Order of two Bloch levels at H in a body-centred cubic lattice with space group I4₁32

A particle in the infinite continuum has H = −∇² + V, with

V = −0.2 C₁ − 0.1 C₂
C₁ = sin(x + y) + sin(x − y) + cyclic
C₂ = cos 4x + cos 4y + cos 4z

Lengths are in units of a/2π and energies of (2πħ/a)²/2m, for a cube of side a. Reciprocal vectors G = (h, j, l) have integer entries with h + j + l even, and |G|² = h² + j² + l².

At Bloch vector k = (1, 0, 0), sector A is even under (x, y, z) → (−x, −y + π, z), and odd under (−z + π/2, −y + π/2, −x + π/2). Sector B is even under (−x, −y + π, z) and (−z + π/2, −y + π/2, −x + π/2). Bound their lowest levels, E_A and E_B, and Δ = E_B − E_A. “+ cyclic” adds the two images, under x → y → z → x, of all the terms before it in its sum.

Bounds are rounded outwards (lower ones down, upper ones up). Percentages, and bounds on Δ for this V, come from the printed numbers.

Term by term V ≥ −(0.2×6 + 0.1×3) = −1.5, and subdividing the cell proves V ≥ v = −0.742.

Sector A has symmetrized waves of kinetic energy 1, 3, 5, …, of which 18 are needed.

function | kinetic energy t | mean square
f₁ = cos x − sin z | 1 | 1
f₂ = cos x sin y cos z − sin x cos y sin z | 3 | 1/4
f₃ = sin 2x cos y − sin y sin 2z | 5 | 1/2
f₄ = cos 2x sin z + cos x cos 2z | 5 | 1/2
f₅ = cos x cos 2y + cos 2y sin z | 5 | 1/2
f₆ = cos 3x + sin 3z | 9 | 1
f₇ = sin 2x sin 2y cos z − sin x sin 2y sin 2z | 9 | 1/4
f₈ = cos 2x cos 2y sin z − cos x cos 2y cos 2z | 9 | 1/4
f₉ = cos 2x sin y sin 2z + sin 2x cos y cos 2z | 9 | 1/4
f₁₀ = sin 3x cos y sin z + cos x sin y cos 3z | 11 | 1/4
f₁₁ = cos 3x sin y cos z + sin x cos y sin 3z | 11 | 1/4
f₁₂ = cos x sin 3y cos z + sin x cos 3y sin z | 11 | 1/4
f₁₃ = cos 4x sin z − cos x cos 4z | 17 | 1/2
f₁₄ = cos x cos 4y − cos 4y sin z | 17 | 1/2
f₁₅ = cos 5x − sin 5z | 25 | 1
f₁₆ = sin 5x cos y sin z − cos x sin y cos 5z | 27 | 1/4
f₁₇ = cos 5x sin y cos z − sin x cos y sin 5z | 27 | 1/4
f₁₈ = cos x sin 5y cos z − sin x cos 5y sin z | 27 | 1/4

C₁f₁ = −f₁ + 2 f₂ + f₃ + f₄
C₂f₁ = (1/2) f₆ − f₁₃ + f₁₄ + (1/2) f₁₅
Vf₁ = 0.2 f₁ − 0.4 f₂ − 0.2 f₃ − 0.2 f₄ − 0.05 f₆ + 0.1 f₁₃ − 0.1 f₁₄ − 0.05 f₁₅
C₁f₂ = (1/2) f₁ − (1/2) f₃ + (1/2) f₄ − (1/2) f₅ + (1/2) f₇ + (1/2) f₈ + (1/2) f₉
C₂f₂ = (1/2) f₁₀ + (1/2) f₁₁ − (1/2) f₁₂ − (1/2) f₁₆ + (1/2) f₁₇ + (1/2) f₁₈
Vf₂ = −0.1 f₁ + 0.1 f₃ − 0.1 f₄ + 0.1 f₅ − 0.1 f₇ − 0.1 f₈ − 0.1 f₉ − 0.05 f₁₀ − 0.05 f₁₁ + 0.05 f₁₂ + 0.05 f₁₆ − 0.05 f₁₇ − 0.05 f₁₈

So f₁ has energy θ = 1 + 0.2 = 1.2, and squared couplings (after normalization) w₂ = 0.4²/4 = 0.04, w₃ = 0.2²/2 = 0.02, w₄ = 0.2²/2 = 0.02, w₆ = 0.05² = 0.0025, w₁₃ = 0.1²/2 = 0.005, w₁₄ = 0.1²/2 = 0.005 and w₁₅ = 0.05² = 0.0025. Orthogonal to f₁ and f₂, H ≥ t + v ≥ 5 − 0.742 = 4.258. So E = 1.1638 is a lower bound if the Schur complement of H − E on f₁ and f₂ is nonnegative. Each other function lowers that by at most the product of its couplings over t + v − E, which leaves [[a, b], [b, c]], with
a = 0.0362 − 0.04/3.0942 − 0.0025/7.0942 − 0.01/15.0942 − 0.0025/23.0942 ≥ 0.02214
c = 0.45905 − 0.015/3.0942 − 0.0075/7.0942 − 0.001875/9.0942 − 0.001875/25.0942 ≥ 0.45286
b = −0.1
As a > 0 and ac ≥ b², E_A ≥ 1.1638. From above, f₁ + u f₂ has energy (1.2 − 0.2 u + 0.75 u²)/(1 + 0.25 u²), and u = 0.22 gives E_A ≤ 1.1781.

Sector B starts at t = 1, 3, 5, …, of which 18 are needed.

function | t | mean square
g₁ = cos x + sin z | 1 | 1
g₂ = cos x sin y cos z + sin x cos y sin z | 3 | 1/4
g₃ = sin 2x cos y + sin y sin 2z | 5 | 1/2
g₄ = cos 2x sin z − cos x cos 2z | 5 | 1/2
g₅ = cos x cos 2y − cos 2y sin z | 5 | 1/2
g₆ = cos 3x − sin 3z | 9 | 1
g₇ = sin 2x sin 2y cos z + sin x sin 2y sin 2z | 9 | 1/4
g₈ = cos 2x cos 2y sin z + cos x cos 2y cos 2z | 9 | 1/4
g₉ = cos 2x sin y sin 2z − sin 2x cos y cos 2z | 9 | 1/4
g₁₀ = sin 3x cos y sin z − cos x sin y cos 3z | 11 | 1/4
g₁₁ = cos 3x sin y cos z − sin x cos y sin 3z | 11 | 1/4
g₁₂ = cos x sin 3y cos z − sin x cos 3y sin z | 11 | 1/4
g₁₃ = cos 4x sin z + cos x cos 4z | 17 | 1/2
g₁₄ = cos x cos 4y + cos 4y sin z | 17 | 1/2
g₁₅ = cos 5x + sin 5z | 25 | 1
g₁₆ = sin 5x cos y sin z + cos x sin y cos 5z | 27 | 1/4
g₁₇ = cos 5x sin y cos z + sin x cos y sin 5z | 27 | 1/4
g₁₈ = cos x sin 5y cos z + sin x cos 5y sin z | 27 | 1/4

C₁g₁ = g₁ + 2 g₂ + g₃ + g₄
C₂g₁ = (1/2) g₆ + g₁₃ + g₁₄ + (1/2) g₁₅
Vg₁ = −0.2 g₁ − 0.4 g₂ − 0.2 g₃ − 0.2 g₄ − 0.05 g₆ − 0.1 g₁₃ − 0.1 g₁₄ − 0.05 g₁₅
C₁g₂ = (1/2) g₁ + (1/2) g₃ − (1/2) g₄ − (1/2) g₅ + (1/2) g₇ − (1/2) g₈ + (1/2) g₉
C₂g₂ = −(1/2) g₁₀ + (1/2) g₁₁ − (1/2) g₁₂ + (1/2) g₁₆ + (1/2) g₁₇ + (1/2) g₁₈
Vg₂ = −0.1 g₁ − 0.1 g₃ + 0.1 g₄ + 0.1 g₅ − 0.1 g₇ + 0.1 g₈ − 0.1 g₉ + 0.05 g₁₀ − 0.05 g₁₁ + 0.05 g₁₂ − 0.05 g₁₆ − 0.05 g₁₇ − 0.05 g₁₈

Here θ = 1 − 0.2 = 0.8, and w₂ = 0.4²/4 = 0.04, w₃ = 0.2²/2 = 0.02, w₄ = 0.2²/2 = 0.02, w₆ = 0.05² = 0.0025, w₁₃ = 0.1²/2 = 0.005, w₁₄ = 0.1²/2 = 0.005 and w₁₅ = 0.05² = 0.0025. Keeping g₁ and g₂, with E = 0.7693 below 5 − 0.742:
a = 0.0307 − 0.04/3.4887 − 0.0025/7.4887 − 0.01/15.4887 − 0.0025/23.4887 ≥ 0.01814
c = 0.557675 − 0.015/3.4887 − 0.0075/7.4887 − 0.001875/9.4887 − 0.001875/25.4887 ≥ 0.5521
b = −0.1
As a > 0 and ac ≥ b², E_B ≥ 0.7693. From above, g₁ + u g₂ has energy (0.8 − 0.2 u + 0.75 u²)/(1 + 0.25 u²), and u = 0.18 gives E_B ≤ 0.7820.

So far −0.4088 ≤ Δ ≤ −0.3818, which already puts B lower. Now let P project on a sector's n functions of least kinetic energy, listed above or not. Ritz's upper bound ignores the rest. Schur's lower bound keeps the couplings to them, but lowers V to −0.742 among them. Aronszajn's lowers W = V + 0.742 ≥ 0 to WP(PWP)⁻¹PW, and also bounds the second level, which Temple's inequality needs.

sector | n | Ritz (upper) | Schur | Aronszajn | Temple | (upper − best lower)/splitting | time
A | 1 | 1.200 | 1.149 | 1.152 | 1.116 | 12% | 3 ms
A | 5 | 1.1678 | 1.1664 | 1.1664 | 1.1589 | 0.35% | 4 ms
A | 12 | 1.16726 | 1.16649 | 1.16650 | 1.16045 | 0.19% | 4 ms
A | 30 | 1.16665 | 1.16653 | 1.16653 | 1.16525 | 0.030% | 7 ms
A | 74 | 1.16653696 | 1.16653695 | 1.16653695 | 1.16653683 | 2.5×10⁻⁶% | 24 ms
B | 1 | 0.800 | 0.760 | 0.763 | 0.738 | 9.4% | 4 ms
B | 5 | 0.7725 | 0.7712 | 0.7712 | 0.7654 | 0.33% | 3 ms
B | 12 | 0.77206 | 0.77129 | 0.77129 | 0.76634 | 0.19% | 3 ms
B | 30 | 0.77143 | 0.77131 | 0.77131 | 0.77023 | 0.030% | 5 ms
B | 74 | 0.77131639 | 0.77131637 | 0.77131637 | 0.77131628 | 5.1×10⁻⁶% | 17 ms

Hence −0.39522059 ≤ Δ ≤ −0.39522056, and B is lower. Among all the levels at this k (uncertified), E_A is shared by bands 4 to 6 and E_B is shared by bands 1 to 3.

First-order perturbation theory gives Δ = −0.4. Second order gives 1.2 − 0.04/2 − 0.04/4 − 0.0025/8 − 0.01/16 − 0.0025/24 ≈ 1.16896 for A, which is provably too high, by about 0.61% of |Δ|. For B it gives 0.8 − 0.04/2 − 0.04/4 − 0.0025/8 − 0.01/16 − 0.0025/24 ≈ 0.76896, which is provably too low, by about 0.60% of |Δ|.

With λV in place of V, second order predicts Δ ≈ −0.4 λ.

λ | predicted | certified Δ
−1 | 0.400 | [0.395, 0.396]
0.25 | −0.100 | [−0.1000, −0.0999]
0.5 | −0.200 | [−0.200, −0.199]
1 | −0.400 | [−0.396, −0.395]
2 | −0.800 | [−0.763, −0.762]
4 | −1.60 | [−1.34, −1.33]